An electron in a layer with image forces and an electric field: hypervirial bounds

In effective atomic units, H = −½ d²/dz² − 0.25/z − 0.02z acts in the 1D continuum region 0 < z < 10, with ψ = 0 on both walls. The 1/z term is the attraction to an image charge. The electric force is 0.02, towards the right wall. Use moments of the density to locate E, the lowest level, and its force on the wall at z = R = 10, meaning −∂E/∂R at fixed potential.

Bounds, including intermediate ones, are rounded outwards (lower ones down, upper ones up), and the e at which the search starts is rounded down. Gaps come from the printed numbers.

With z = 10x and e = 200E, u = ψ obeys −u″ + Qu = eu, where Q = −5/x − 40x. Let ∫u² dx = 1 and w = u′(1)². For g(0) = 0, the commutator with g∂ + ∂g gives ⟨Dg⟩ = g(1)w, where Dg = ½g‴ + 2(e − Q)g′ − Q′g. So
  g = x: w = 2e + 5⟨1/x⟩ + 120⟨x⟩
  g = x²: w = 4e⟨x⟩ + 15 + 200⟨x²⟩
  g = x³: w = 6e⟨x²⟩ + 3 + 25⟨x⟩ + 280⟨x³⟩
  g = x⁴: w = 8e⟨x³⟩ + 12⟨x⟩ + 35⟨x²⟩ + 360⟨x⁴⟩
  g = x⁵: w = 10e⟨x⁴⟩ + 30⟨x²⟩ + 45⟨x³⟩ + 440⟨x⁵⟩
  g = x⁶: w = 12e⟨x⁵⟩ + 60⟨x³⟩ + 55⟨x⁴⟩ + 520⟨x⁶⟩
  g = x⁷: w = 14e⟨x⁶⟩ + 105⟨x⁴⟩ + 65⟨x⁵⟩ + 600⟨x⁷⟩
If Dg > 0 inside and g(1) ≤ 0, the two sides have opposite signs, so no level has that e. Dg is linear in e, so checking two energies excludes all between. The windows below are placed knowing the levels, from local-energy bounds.

The term −0.02z is at least −0.2. Removing the wall at z = 10 lowers every level, to the Coulomb level n = 1, so E ≥ −0.25²/(2·1²) − 0.2 ≥ −0.2313. The search therefore starts at e = −47.

g = x − 8x² + 21x³ − 38x⁴ + 33x⁵ − 9x⁶ has g(1) = 0 and
  x·Dg = e(2x − 32x² + 126x³ − 304x⁴ + 330x⁵ − 108x⁶) + 5 − 57x + 189x² − 1940x³ + 6825x⁴ − 14175x⁵ + 14520x⁶ − 4680x⁷.
At e = −47 that is 5 − 151x + 1693x² − 7862x³ + 21113x⁴ − 29685x⁵ + 19596x⁶ − 4680x⁷, which stays above 0.48 on 0 < x < 1, coming closest near x = 0.07.
At e = −28 that is 5 − 113x + 1085x² − 5468x³ + 15337x⁴ − 23415x⁵ + 17544x⁶ − 4680x⁷, which stays above 0.16 on 0 < x < 1, coming closest near x = 0.23.
This excludes −47 ≤ e ≤ −28.

g = 5x − 21x² + 45x³ − 56x⁴ + 26x⁵ + 9x⁶ − 8x⁷ has g(1) = 0 and
  x·Dg = e(10x − 84x² + 270x³ − 448x⁴ + 260x⁵ + 108x⁶ − 112x⁷) + 25 − 180x + 1053x² − 5380x³ + 14310x⁴ − 20505x⁵ + 10920x⁶ + 4680x⁷ − 4800x⁸.
At e = −28 that is 25 − 460x + 3405x² − 12940x³ + 26854x⁴ − 27785x⁵ + 7896x⁶ + 7816x⁷ − 4800x⁸, which stays above 0.3 on 0 < x < 1, coming closest near x = 0.18.
At e = −25 that is 25 − 430x + 3153x² − 12130x³ + 25510x⁴ − 27005x⁵ + 8220x⁶ + 7480x⁷ − 4800x⁸, which stays above 0.42 on 0 < x < 1, coming closest near x = 0.63.
This excludes −28 ≤ e ≤ −25.

g = x − 16x² + 35x³ − 46x⁵ + 26x⁶ has g(1) = 0 and
  x·Dg = e(2x − 64x² + 210x³ − 460x⁵ + 312x⁶) + 5 − 135x + 995x² − 4580x³ + 9290x⁴ + 1430x⁵ − 20240x⁶ + 13520x⁷.
At e = −15 that is 5 − 165x + 1955x² − 7730x³ + 9290x⁴ + 8330x⁵ − 24920x⁶ + 13520x⁷, which stays above 0.18 on 0 < x < 1, coming closest near x = 0.42.
At e = −13 that is 5 − 161x + 1827x² − 7310x³ + 9290x⁴ + 7410x⁵ − 24296x⁶ + 13520x⁷, which stays above 0.4 on 0 < x < 1, coming closest near x = 0.07.
This excludes −15 ≤ e ≤ −13.

Local-energy bounds show that the lowest level is the only one between e = −25 and −15, with the next Δ ≈ 26.1 higher. For each degree of g, linear programs extend chains of excluded windows inwards from those two values until the steps become small, each aimed part of the way to the known level and checked exactly. On what is left, any g with g(1) = 1 puts w between the extremes of Dg.
degree | new windows | e ≥ | e ≤ | gap/Δ | w ≥ | w ≤ | seconds
4 | 0 | −25 | −15 | 0.38 | 13 | 59 | 0.06
6 | 6 | −24.6 | −16.9 | 0.30 | 23 | 46 | 0.2
8 | 9 | −23.3 | −21.2 | 0.080 | 25 | 38 | 0.3
10 | 11 | −23.1 | −22.0 | 0.042 | 26.8 | 32.0 | 0.4
12 | 11 | −22.78 | −22.16 | 0.024 | 28.1 | 31.3 | 0.5
14 | 11 | −22.72 | −22.33 | 0.015 | 28.4 | 30.4 | 0.7
16 | 11 | −22.68 | −22.42 | 0.010 | 28.6 | 29.9 | 0.8
The best of these give −0.1134 ≤ E ≤ −0.1121, and the force w/(2R³) = w/2000 lies between 0.01430 and 0.01495.

The eigenfunction has e ≈ −22.62, ⟨1/x⟩ ≈ 2.432, ⟨x⟩ ≈ 0.5163 and ⟨x²⟩ ≈ 0.3029 (uncertified), so the first relation reads w ≈ −45.24 + 12.16 + 61.96 ≈ 28.9.